Classical Heisenberg spins on the bcc lattice, with J₁, J₂, J₄, J₅ and J₆

The infinite bcc lattice consists of the integer points (x, y, z) with all three coordinates even or all odd, with metric R² = x² + y² + z². Each site has a classical unit vector S in three dimensions, and H = Σ J Sᵢ·Sⱼ, counting each pair once, with couplings labelled by symmetry class.

class | R² | example | pairs per site
1 | 3 | (0,0,0) to (1,1,1) | 4
2 | 4 | (0,0,0) to (2,0,0) | 3
4 | 11 | (0,0,0) to (3,1,1) | 12
5 | 12 | (0,0,0) to (2,2,2) | 4
6 | 16 | (0,0,0) to (4,0,0) | 3

Bound the ground-state energy per site, E₀, for (J₁, J₂, J₄, J₅, J₆) = (−6, −3, −1, 2, 1), (4, −2, −1, 1, −1), (5, 1, −1, 2, 1) and (12, 9, 1, 2, 1).

Decimal bounds are rounded outwards (lower ones down, upper ones up). Gaps come from the printed bounds.

The Luttinger–Tisza method relaxes |S| = 1 on every site to ⟨|S|²⟩ = 1 on average. The energy is then a quadratic form in Fourier modes, so E₀ ≥ min λ(k), where λ is Λ = ½ Σ J e^(ik·r), summed over the separations r. Here k·r = ux + vy + wz.
Λ = 4J₁ cos u cos v cos w + J₂(cos 2u + cos 2v + cos 2w) + 4J₄(cos 3u cos v cos w + cos u cos 3v cos w + cos u cos v cos 3w) + 4J₅ cos 2u cos 2v cos 2w + J₆(cos 4u + cos 4v + cos 4w)

Symmetric points of the zone give:
k₁ = (0°, 0°, 0°): 4J₁ + 3J₂ + 12J₄ + 4J₅ + 3J₆
k₂ = (180°, 0°, 0°): 3J₂ + 4J₅ + 3J₆ − 4J₁ − 12J₄
k₃ = (90°, 90°, 0°): 4J₅ + 3J₆ − J₂
k₄ = (90°, 90°, 90°): 3J₆ − 3J₂ − 4J₅

For (−6, −3, −1, 2, 1), in terms of each class's mean C = ⟨Sᵢ·Sⱼ⟩, the energy per site is E = −24C₁ − 9C₂ − 12C₄ + 8C₅ + 3C₆ ≥ −56. A squared sum of the spins a, b, c, … of a cluster is never negative, and averaging it over the cluster's symmetry images constrains these means. Brackets give the classes of its pairs. Elaborate squares can do better than simple ones, but are listed only where they match the best bound from λ.
On the triangle a (−2,0,0), b (1,1,1), c (0,2,2) [bc in class 1; ab in 4; ac in 5], ⟨|a − 2b + c|²⟩ = 6 − 4C₁ − 4C₄ + 2C₅, so L₁ = 3 − 2C₁ − 2C₄ + C₅ ≥ 0.
On the straight row a (0,0,0), b (1,1,1), c (2,2,2) [ab, bc in 1; ac in 5], ⟨|a − 2b + c|²⟩ = 6 − 8C₁ + 2C₅, so L₂ = 3 − 4C₁ + C₅ ≥ 0.
On (−2,0,0), (0,0,0), (2,0,0) [ab, bc in 2; ac in 6], ⟨|a − 2b + c|²⟩ = 6 − 8C₂ + 2C₆, so L₃ = 3 − 4C₂ + C₆ ≥ 0.
On (0,0,0), (4,0,0), (1,1,1) [ac in 1; bc in 4; ab in 6], ⟨|2c − a − b|²⟩ = 6 − 4C₁ − 4C₄ + 2C₆, so L₄ = 3 − 2C₁ − 2C₄ + C₆ ≥ 0. So E + 34 = (21/4)L₁ + (11/4)L₂ + (9/4)L₃ + (3/4)L₄ + (1 − C₁) ≥ 0.
In floating point, λ = −34, 38, 14, 4 at the symmetric points. The least found is −34, at k₁.
Collinear spins at azimuth k·r on the site at r, with k = (0°, 0°, 0°), all at polar angle 90° (as whenever none is given), have C = (1, 1, 1, 1, 1) and E = −34. So E₀ = −34. Relative to the size of the upper bound, the gaps were 65% (bonds) and 0 (squares).

For (4, −2, −1, 1, −1), E = 16C₁ − 6C₂ − 12C₄ + 4C₅ − 3C₆ ≥ −41.
On the sites of L₂, L₅ = ⟨|a + b + c|²⟩ = 3 + 4C₁ + 2C₅ ≥ 0.
On a (0,0,0), b (2,0,0), c (0,2,0), d (−1,−1,1), e (1,1,1), f (1,1,3) [ad, ae, be, ce in 1; ab, ac, ef in 2; bc, de in a further class 3, with R² = 8; af, bd, bf, cd, cf in 4; df in 5], ⟨|b + c + e − a − d − f|²⟩ = 6 + 4C₁ − 6C₂ − 6C₄ + 2C₅, so L₆ = 3 + 2C₁ − 3C₂ − 3C₄ + C₅ ≥ 0.
On a (0,0,−2), b (−1,−1,−1), c (0,−2,0), d (−2,0,0), e (2,0,0), f (0,2,0), g (1,1,1), k (0,0,2) [ab, bc, bd, eg, fg, gk in 1; ac, ad, ae, af, cd, ce, ck, df, dk, ef, ek, fk in 3; ag, be, bf, bk, cg, dg in 4; bg in 5; ak, cf, de in 6], ⟨|a + b + c + d − e − f − g − k|²⟩ = 8 + 12C₁ − 12C₄ − 2C₅ − 6C₆, so L₇ = 4 + 6C₁ − 6C₄ − C₅ − 3C₆ ≥ 0. So E + 29/2 = (3/2)L₅ + 2L₆ + L₇ ≥ 0.
Here λ = −1, −9, 3, −1 at the symmetric points. A numerical search suggests the line k = (q, 0, 0). Along it, with t = cos q, λ = −8t⁴ − 16t³ + 12t² + 20t − 9, which is least at t = −1/2. The least found is −29/2, at k = (120°, 0°, 0°).
Coplanar spins with k = (120°, 0°, 0°) have C = (−1/2, 1/2, 0, −1/2, 1/2) and E = −29/2. So E₀ = −29/2. The gaps were 183% (bonds) and 0 (squares). The lower bound used only ⟨|S|²⟩ = 1, so it holds for every mode. The uniform mode has eigenvalue −1, so at magnetization M, E ≥ −29/2 + (27/2)M², and a field h ≥ 27, which adds −hM, saturates the spins.

For (5, 1, −1, 2, 1), E = 20C₁ + 3C₂ − 12C₄ + 8C₅ + 3C₆ ≥ −46.
On a (−2,0,0), b (2,0,0), c (1,1,1), d (0,2,2) [bc, cd in 1; ac in 4; ad, bd in 5; ab in 6], ⟨|a + b + c + d|²⟩ = 4 + 4C₁ + 2C₄ + 4C₅ + 2C₆, so L₈ = 2 + 2C₁ + C₄ + 2C₅ + C₆ ≥ 0.
On the tetrahedron a (0,0,0), b (2,0,0), c (1,−1,1), d (1,1,1) [ac, ad, bc, bd in 1; ab, cd in 2], ⟨|a + b + c + d|²⟩ = 4 + 8C₁ + 4C₂, so L₉ = 1 + 2C₁ + C₂ ≥ 0.
On a (1,1,−1), b (−2,0,0), c (0,0,0), d (1,−1,1), e (0,2,2) [ac, cd in 1; bc in 2; ad, ce in 3; ab, ae, bd, de in 4; be in 5], L₁₀ = ⟨|a − b + c + d − e|²⟩ = 5 + 4C₁ − 2C₂ − 8C₄ + 2C₅ ≥ 0.
On the tetrahedron a (−2,0,0), b (2,0,0), c (0,−2,2), d (0,2,2) [ac, ad, bc, bd in 5; ab, cd in 6], ⟨|a + b + c + d|²⟩ = 4 + 8C₅ + 4C₆, so L₁₁ = 1 + 2C₅ + C₆ ≥ 0.
On a (0,0,0), b (2,2,0), c (1,−1,1), d (−1,1,1), e (0,0,2) [ac, ad, ce, de in 1; ae in 2; ab, cd in 3; bc, bd in 4; be in 5], L₁₂ = ⟨|a − b + c + d + e|²⟩ = 5 + 8C₁ + 2C₂ − 4C₄ − 2C₅ ≥ 0. So E + 158/9 = (2/3)L₈ + 5L₉ + (25/18)L₁₀ + (7/3)L₁₁ + (7/18)L₁₂ ≥ 0.
Here λ = 22, 6, 10, −8 at the symmetric points. A numerical search suggests the line k = (180° − q, q, q). Along it, with t = cos q, λ = 64t⁶ + 48t⁵ − 72t⁴ − 56t³ + 30t² − 8, which is least at t = 0.7612. The least found is −14.7724, at k = (139.6°, 40.4°, 40.4°). A grid of N steps along each reciprocal period misses at most B(2π/N)²/8, where B sums bounds on Λ's second derivatives in those phases. With B = 174, the grids N = 8, 64, 8192 (refined only where needed, in interval arithmetic) have the least λ = −14.3137, −14.7453, −14.77235, and so prove E₀ ≥ −27.8, −14.96, −14.7724, in 0.3 s.
Coplanar spins with k = (139.6°, 40.4°, 40.4°) have C = (−0.44165, 0.15988, 0.30042, 0.00409, −0.94888) and E ≤ −14.7723. So −14.7724 ≤ E₀ ≤ −14.7723. The gaps were 211% (bonds), 19% (squares) and 0.00068% (Luttinger–Tisza, all from the grid and rounding).

For (12, 9, 1, 2, 1), E = 48C₁ + 27C₂ + 12C₄ + 8C₅ + 3C₆ ≥ −98.
On a (−1,−1,−1), b (0,0,0), c (2,0,0), d (1,1,1) [ab, bd, cd in 1; bc in 2; ac in 4; ad in 5], ⟨|a + b + c + d|²⟩ = 4 + 6C₁ + 2C₂ + 2C₄ + 2C₅, so L₁₃ = 2 + 3C₁ + C₂ + C₄ + C₅ ≥ 0.
On a (−2,0,0), b (0,0,0), c (2,0,0), d (−1,1,1), e (1,1,1) [ad, bd, be, ce in 1; ab, bc, de in 2; ae, cd in 4; ac in 6], ⟨|a + 2b + c + d + e|²⟩ = 8 + 12C₁ + 10C₂ + 4C₄ + 2C₆, so L₁₄ = 4 + 6C₁ + 5C₂ + 2C₄ + C₆ ≥ 0. So E + 32 = 6L₉ + 6L₁₃ + 3L₁₄ + 2(1 + C₅) ≥ 0.
Here λ = 98, −22, 2, −32 at the symmetric points. The least found is −32, at k₄.
Coplanar spins with k = (90°, 90°, 90°) have C = (0, −1, 0, −1, 1) and E = −32. So E₀ = −32. The gaps were 206% (bonds) and 0 (squares).